Effective mass along ∇x from the ground state's density, in a hexagonal lattice with space group P31m

In the infinite continuum, H = −∇² + (∇²√ρ)/√ρ has ground state √ρ, where

ρ = 1 + 0.2 C₁ − 0.15 C₂ − 0.15 C₃
C₁ = cos z
C₂ = [cos x + cos y + cos(x − y)] sin z
C₃ = sin(2x − y) − sin(x − 2y) − sin(x + y)

The coordinates are the phases of the reciprocal basis vectors, in which ∇² = ∂x² + ∂x∂y + ∂y² + 0.25∂z². For small k along ∇x the lowest band is φ|k|². Bound φ = m/m*, which is also a mean-field condensate's superfluid fraction at this density.

Bounds and percentage ranges are rounded outwards (lower limits down, upper ones up). Percentages come from the printed numbers.

For periodic u, the state √ρ exp(iκ(x + u)) has energy κ²J, where J = ⟨ρ|∇(x + u)|²⟩ is a mean over the cell. The best u is exact to order κ², so φ = min J. Subdividing the cell proves 0.41 ≤ ρ ≤ 1.59, so φ ≥ 0.41. By Cauchy–Schwarz, any conserved current also gives a lower bound. A uniform one gives φ ≥ 1/⟨1/ρ⟩ ≥ 0.92. At fixed x, ρ averages to 1, so no u(x) improves on φ ≤ 1.

Any u has a residual r = ∇·ρ∇(x + u), and correcting it would lower J by exactly ⟨r (−∇·ρ∇)⁻¹ r⟩. Replacing ρ there by its extremes puts the minimum between J − R/0.41 and J − R/1.59, where R = ⟨r (−∇²)⁻¹ r⟩. These 35 waves are needed, with −∇²f = tf:

wave | t | mean square
f₁ = sin x sin z | 1.25 | 1/4
f₂ = cos(y − z) − cos(x − y + z) | 1.25 | 1
f₃ = cos(y + z) − cos(x − y − z) | 1.25 | 1
f₄ = cos(2x − y) − cos(x + y) | 3 | 1
f₅ = sin x | 1 | 1/2
f₆ = cos y − cos(x − y) | 1 | 1
f₇ = sin y + sin(x − y) | 1 | 1
f₈ = sin x cos z | 1.25 | 1/4
f₉ = sin(y − z) + sin(x − y + z) | 1.25 | 1
f₁₀ = sin(y + z) + sin(x − y − z) | 1.25 | 1
f₁₁ = sin x sin 2z | 2 | 1/4
f₁₂ = sin x cos 2z | 2 | 1/4
f₁₃ = cos(y − 2z) − cos(x − y + 2z) | 2 | 1
f₁₄ = sin(y − 2z) + sin(x − y + 2z) | 2 | 1
f₁₅ = sin(y + 2z) + sin(x − y − 2z) | 2 | 1
f₁₆ = sin(2x − y) + sin(x + y) | 3 | 1
f₁₇ = cos(2x − y + z) − cos(x + y − z) | 3.25 | 1
f₁₈ = cos(2x − y − z) − cos(x + y + z) | 3.25 | 1
f₁₉ = sin 2x | 4 | 1/2
f₂₀ = sin(2x − y + 2z) + sin(x + y − 2z) | 4 | 1
f₂₁ = sin(2x − y − 2z) + sin(x + y + 2z) | 4 | 1
f₂₂ = sin 2y + sin(2x − 2y) | 4 | 1
f₂₃ = sin 2x cos z | 4.25 | 1/4
f₂₄ = sin(2y − z) + sin(2x − 2y + z) | 4.25 | 1
f₂₅ = sin(2y + z) + sin(2x − 2y − z) | 4.25 | 1
f₂₆ = sin 2x cos 2z | 5 | 1/4
f₂₇ = sin(2y − 2z) + sin(2x − 2y + 2z) | 5 | 1
f₂₈ = sin(3x − y + z) + sin(2x + y − z) | 7.25 | 1
f₂₉ = sin(3x − y − z) + sin(2x + y + z) | 7.25 | 1
f₃₀ = sin(3x − 2y + z) + sin(x + 2y − z) | 7.25 | 1
f₃₁ = sin(3x − 2y − z) + sin(x + 2y + z) | 7.25 | 1
f₃₂ = sin(2x − 3y + z) − sin(x − 3y + z) | 7.25 | 1
f₃₃ = sin 3x | 9 | 1/2
f₃₄ = sin 3y + sin(3x − 3y) | 9 | 1
f₃₅ = sin(4x − 2y) + sin(2x + 2y) | 12 | 1

∇x·∇C₁ = 0, ∇x·∇C₂ = −f₁ − 0.25 f₂ + 0.25 f₃ and ∇x·∇C₃ = 1.5 f₄. So u = 0 has r = 0.15 f₁ + 0.0375 f₂ − 0.0375 f₃ − 0.225 f₄ and R = 0.15²×(1/4)/1.25 + 0.0375²×1/1.25 + 0.0375²×1/1.25 + 0.225²×1/3 ≈ 0.023625, giving 0.942 ≤ φ ≤ 0.986. Next vary u in f₁, f₂ and f₄.

−∇·(C₁∇f₁) = (3/4) f₁₁
−∇·(C₂∇f₁) = (1/8) f₇ − (1/8) f₁₄ − (1/8) f₁₅ + (3/8) f₁₆ + (1/2) f₁₉ − (1/4) f₂₀ − (1/4) f₂₁ − (5/8) f₂₆
−∇·(C₃∇f₁) = −(1/16) f₉ + (1/16) f₁₀ + (5/16) f₂₄ − (5/16) f₂₅ − (11/16) f₂₈ + (11/16) f₂₉
−∇·(C₁∇f₂) = (1/2) f₆ + (3/4) f₁₃
−∇·(C₂∇f₂) = (1/4) f₅ − (1/8) f₇ − (1/2) f₁₂ + (1/4) f₁₄ + (3/8) f₁₆ − (1/2) f₂₀ + (1/2) f₂₂ − (5/8) f₂₇
−∇·(C₃∇f₂) = (1/4) f₈ + (1/8) f₁₀ + (5/4) f₂₃ + (5/8) f₂₄ − (11/8) f₃₀ + (11/8) f₃₂
−∇·(C₁∇f₄) = (3/2) f₁₇ + (3/2) f₁₈
−∇·(C₂∇f₄) = (3/8) f₉ − (3/8) f₁₀ + (3/4) f₂₄ − (3/4) f₂₅ + (9/8) f₂₈ − (9/8) f₂₉ + (9/8) f₃₀ − (9/8) f₃₁
−∇·(C₃∇f₄) = (3/4) f₁₆ − (9/2) f₃₃ − (9/4) f₃₄ + 3 f₃₅

With coefficients c₁, c₂ and c₄, J = 1 − 0.075 c₁ − 0.075 c₂ + 0.45 c₄ + 0.3125 c₁² + 1.25 c₂² + 3 c₄². Near its minimum, u = 0.12 f₁ + 0.03 f₂ − 0.07 f₄ has J ≈ 0.977575 and
r = −0.0375 f₃ − 0.015 f₄ + 0.001125 f₅ − 0.003 f₆ + 0.0016875 f₇ + 0.001125 f₈ − 0.0050625 f₉ + 0.005625 f₁₀ − 0.018 f₁₁ − 0.00225 f₁₂ − 0.0045 f₁₃ − 0.001125 f₁₄ − 0.00225 f₁₅ + 0.0005625 f₁₆ + 0.021 f₁₇ + 0.021 f₁₈ + 0.009 f₁₉ − 0.00675 f₂₀ − 0.0045 f₂₁ + 0.00225 f₂₂ + 0.005625 f₂₃ + 0.0005625 f₂₄ + 0.00225 f₂₅ − 0.01125 f₂₆ − 0.0028125 f₂₇ − 0.0241875 f₂₈ + 0.0241875 f₂₉ − 0.018 f₃₀ + 0.0118125 f₃₁ + 0.0061875 f₃₂ + 0.04725 f₃₃ + 0.023625 f₃₄ − 0.0315 f₃₅.
Then R ≈ 0.002123 (its largest parts being 53% from f₃, 6.4% from f₁₇ and 6.4% from f₁₈), so 0.9723 ≤ φ ≤ 0.9763. The best u has the symmetry of ∇x·∇ρ, and all such waves up to a cutoff give:

symmetrized waves in u | J ≤ | φ ≥ | φ ≤ | width/(1 − φ) | time
17 with t ≤ 3 | 0.9763 | 0.9739 | 0.9757 | 7.3% | 2 ms
40 with t ≤ 4.25 | 0.9759 | 0.9743 | 0.9755 | 4.8% | 1 ms
90 with t ≤ 7.25 | 0.97558 | 0.97470 | 0.97536 | 2.7% | 5 ms
201 with t ≤ 13 | 0.975197 | 0.975139 | 0.975183 | 0.18% | 5 ms
288 with t ≤ 16 | 0.975194 | 0.975143 | 0.975181 | 0.15% | 7 ms

So 1.025450 ≤ m*/m ≤ 1.025491. The table's percentages take 1 − φ as 0.024819. Second order in ρ − 1 gives 1 − 0.023625, which is provably too high, by 4.8% to 5.0% of 1 − φ. Along ∇z, φ lies in [0.9760, 0.9761], so that direction is lighter.

Changing the modulation gives:

ρ | second order | certified φ
1 + 0.1 C₁ − 0.075 C₂ − 0.075 C₃ | 0.9941 | [0.9940, 0.9941]
1 − 0.15 C₂ − 0.15 C₃ | 0.9764 | [0.9756, 0.9757]
1 + 0.2 C₁ − 0.15 C₃ | 0.9831 | [0.9823, 0.9825]
1 + 0.2 C₁ − 0.15 C₂ | 0.9933 | [0.9930, 0.9931]